Kerr modes with hopping on an open chain of five sites

The a are boson annihilation operators, with no limit on the numbers n = a†a. Enclose the lowest eigenvalue E₀ of
  (a) H = −4a₁†a₁ + a₃†a₃ − 4a₅†a₅ + a₁†²a₁² + a₂†²a₂² + 3a₃†²a₃² + a₄†²a₄² + a₅†²a₅² − (2a₁ + 12a₂ + 8a₃ + 12a₄ + 2a₅ + a₂†a₁ + a₃†a₂ + a₄†a₃ + a₅†a₄ + h.c.)
  (b) H = −8a₁†a₁ − 8a₂†a₂ − 8a₃†a₃ − 8a₄†a₄ − 8a₅†a₅ + a₁†²a₁² + a₂†²a₂² + a₃†²a₃² + a₄†²a₄² + a₅†²a₅² − (8a₁ + 8a₂ + 8a₃ + 8a₄ + 8a₅ + 2a₂†a₁ + 3a₃†a₂ + 3a₄†a₃ + 2a₅†a₄ + h.c.)
  (c) H = −2a₂†a₂ − 2a₄†a₄ + 2a₁†²a₁² + a₂†²a₂² + a₃†²a₃² + a₄†²a₄² + 2a₅†²a₅² − (12a₁ + 6a₂ + 6a₃ + 6a₄ + 12a₅ + 2a₂†a₁ + 2a₃†a₂ + 2a₄†a₃ + 2a₅†a₄ + h.c.)
  (d) H = −2a₁†a₁ + 2a₂†a₂ + 2a₃†a₃ + 2a₄†a₄ − 2a₅†a₅ + a₁†²a₁² + a₂†²a₂² + 2a₃†²a₃² + a₄†²a₄² + a₅†²a₅² − (6a₁ + 4a₂ + 4a₃ + 4a₄ + 6a₅ + 4a₂†a₁ + 4a₃†a₂ + 4a₄†a₃ + 4a₅†a₄ + h.c.)

Bounds are rounded outwards (lower ones down, upper ones up). Percentages come from the rounded numbers as printed.

(a) With |A|² = A†A, put each term that changes the n's into a square:
  |a₁ − a₂|² = a₁†a₁ + a₂†a₂ − (a₂†a₁ + h.c.)
  (1/6)|2a₂ − 3a₃|² = (2/3)a₂†a₂ + (3/2)a₃†a₃ − (a₃†a₂ + h.c.)
  (1/6)|3a₃ − 2a₄|² = (3/2)a₃†a₃ + (2/3)a₄†a₄ − (a₄†a₃ + h.c.)
  |a₄ − a₅|² = a₄†a₄ + a₅†a₅ − (a₅†a₄ + h.c.)
  |−2 + a₁|² = 4 + a₁†a₁ − (2a₁ + h.c.)
  6|−2 + a₂|² = 24 + 6a₂†a₂ − (12a₂ + h.c.)
  (4/3)|−3 + 2a₃|² = 12 + (16/3)a₃†a₃ − (8a₃ + h.c.)
  6|−2 + a₄|² = 24 + 6a₄†a₄ − (12a₄ + h.c.)
  |−2 + a₅|² = 4 + a₅†a₅ − (2a₅ + h.c.)
Since a†²a² = n(n − 1), what is left is −68 and a function of each whole number n:
  n₁(n₁ − 1) − 6n₁ ≥ −12, at n₁ = 3
  n₂(n₂ − 1) − (23/3)n₂ ≥ −56/3, at n₂ = 4
  3n₃(n₃ − 1) − (22/3)n₃ ≥ −26/3, at n₃ = 2
  n₄(n₄ − 1) − (23/3)n₄ ≥ −56/3, at n₄ = 4
  n₅(n₅ − 1) − 6n₅ ≥ −12, at n₅ = 3
The squares are nonnegative, so adding all this gives E₀ ≥ −138.

For an upper bound, take coherent states with α = (1.8, 2, 1.2, 2, 1.8), which replace each a and a† by its α. Then ⟨H⟩ = −4·3.24 + 1.44 − 4·3.24 + 10.4976 + 16 + 3·2.0736 + 16 + 10.4976 − 4·1.8 − 24·2 − 16·1.2 − 24·2 − 4·1.8 − 2·3.6 − 2·2.4 − 2·2.4 − 2·3.6 = −118.864.

Hence −138 ≤ E₀ ≤ −118.864, a gap of 16% of the trial energy's depth below the vacuum (at 0).

(b) Take
  2|a₁ − a₂|² = 2a₁†a₁ + 2a₂†a₂ − (2a₂†a₁ + h.c.)
  3|a₂ − a₃|² = 3a₂†a₂ + 3a₃†a₃ − (3a₃†a₂ + h.c.)
  3|a₃ − a₄|² = 3a₃†a₃ + 3a₄†a₄ − (3a₄†a₃ + h.c.)
  2|a₄ − a₅|² = 2a₄†a₄ + 2a₅†a₅ − (2a₅†a₄ + h.c.)
  (8/3)|−3 + a₁|² = 24 + (8/3)a₁†a₁ − (8a₁ + h.c.)
  (8/3)|−3 + a₂|² = 24 + (8/3)a₂†a₂ − (8a₂ + h.c.)
  (8/3)|−3 + a₃|² = 24 + (8/3)a₃†a₃ − (8a₃ + h.c.)
  (8/3)|−3 + a₄|² = 24 + (8/3)a₄†a₄ − (8a₄ + h.c.)
  (8/3)|−3 + a₅|² = 24 + (8/3)a₅†a₅ − (8a₅ + h.c.)
What is left is −120 and
  n₁(n₁ − 1) − (38/3)n₁ ≥ −140/3, at n₁ = 7
  n₂(n₂ − 1) − (47/3)n₂ ≥ −208/3, at n₂ = 8
  n₃(n₃ − 1) − (50/3)n₃ ≥ −78, at n₃ = 9
  n₄(n₄ − 1) − (47/3)n₄ ≥ −208/3, at n₄ = 8
  n₅(n₅ − 1) − (38/3)n₅ ≥ −140/3, at n₅ = 7
So E₀ ≥ −430.

For an upper bound, take coherent states with α = (2.5, 3, 3, 3, 2.5). Then ⟨H⟩ = −8·6.25 − 8·9 − 8·9 − 8·9 − 8·6.25 + 39.0625 + 81 + 81 + 81 + 39.0625 − 16·2.5 − 16·3 − 16·3 − 16·3 − 16·2.5 − 4·7.5 − 6·9 − 6·9 − 4·7.5 = −386.875.

Hence −430 ≤ E₀ ≤ −386.875, a gap of 11% of the trial energy's depth below the vacuum (at 0).

(c) Take
  (1/3)|3a₁ − 2a₂|² = 3a₁†a₁ + (4/3)a₂†a₂ − (2a₂†a₁ + h.c.)
  2|a₂ − a₃|² = 2a₂†a₂ + 2a₃†a₃ − (2a₃†a₂ + h.c.)
  2|a₃ − a₄|² = 2a₃†a₃ + 2a₄†a₄ − (2a₄†a₃ + h.c.)
  (1/3)|2a₄ − 3a₅|² = (4/3)a₄†a₄ + 3a₅†a₅ − (2a₅†a₄ + h.c.)
  (4/5)|−5 + 3a₁|² = 20 + (36/5)a₁†a₁ − (12a₁ + h.c.)
  3|−2 + a₂|² = 12 + 3a₂†a₂ − (6a₂ + h.c.)
  3|−2 + a₃|² = 12 + 3a₃†a₃ − (6a₃ + h.c.)
  3|−2 + a₄|² = 12 + 3a₄†a₄ − (6a₄ + h.c.)
  (4/5)|−5 + 3a₅|² = 20 + (36/5)a₅†a₅ − (12a₅ + h.c.)
What is left is −76 and
  2n₁(n₁ − 1) − (51/5)n₁ ≥ −93/5, at n₁ = 3
  n₂(n₂ − 1) − (25/3)n₂ ≥ −65/3, at n₂ = 5
  n₃(n₃ − 1) − 7n₃ ≥ −16, at n₃ = 4
  n₄(n₄ − 1) − (25/3)n₄ ≥ −65/3, at n₄ = 5
  2n₅(n₅ − 1) − (51/5)n₅ ≥ −93/5, at n₅ = 3
So E₀ ≥ −2588/15 ≥ −172.5334.

For an upper bound, take coherent states with α = (1.5, 2, 2, 2, 1.5). Then ⟨H⟩ = −2·4 − 2·4 + 2·5.0625 + 16 + 16 + 16 + 2·5.0625 − 24·1.5 − 12·2 − 12·2 − 12·2 − 24·1.5 − 4·3 − 4·4 − 4·4 − 4·3 = −147.75.

Hence −172.5334 ≤ E₀ ≤ −147.75, a gap of 17% of the trial energy's depth below the vacuum (at 0).

(d) Take
  4|a₁ − a₂|² = 4a₁†a₁ + 4a₂†a₂ − (4a₂†a₁ + h.c.)
  4|a₂ − a₃|² = 4a₂†a₂ + 4a₃†a₃ − (4a₃†a₂ + h.c.)
  4|a₃ − a₄|² = 4a₃†a₃ + 4a₄†a₄ − (4a₄†a₃ + h.c.)
  4|a₄ − a₅|² = 4a₄†a₄ + 4a₅†a₅ − (4a₅†a₄ + h.c.)
  3|−2 + a₁|² = 12 + 3a₁†a₁ − (6a₁ + h.c.)
  2|−2 + a₂|² = 8 + 2a₂†a₂ − (4a₂ + h.c.)
  2|−2 + a₃|² = 8 + 2a₃†a₃ − (4a₃ + h.c.)
  2|−2 + a₄|² = 8 + 2a₄†a₄ − (4a₄ + h.c.)
  3|−2 + a₅|² = 12 + 3a₅†a₅ − (6a₅ + h.c.)
What is left is −48 and
  n₁(n₁ − 1) − 9n₁ ≥ −25, at n₁ = 5
  n₂(n₂ − 1) − 8n₂ ≥ −20, at n₂ = 4
  2n₃(n₃ − 1) − 8n₃ ≥ −12, at n₃ = 2
  n₄(n₄ − 1) − 8n₄ ≥ −20, at n₄ = 4
  n₅(n₅ − 1) − 9n₅ ≥ −25, at n₅ = 5
So E₀ ≥ −150.

For an upper bound, take coherent states with α = (2, 2, 1.5, 2, 2). Then ⟨H⟩ = −2·4 + 2·4 + 2·2.25 + 2·4 − 2·4 + 16 + 16 + 2·5.0625 + 16 + 16 − 12·2 − 8·2 − 8·1.5 − 8·2 − 12·2 − 8·4 − 8·3 − 8·3 − 8·4 = −125.375.

Hence −150 ≤ E₀ ≤ −125.375, a gap of 20% of the trial energy's depth below the vacuum (at 0).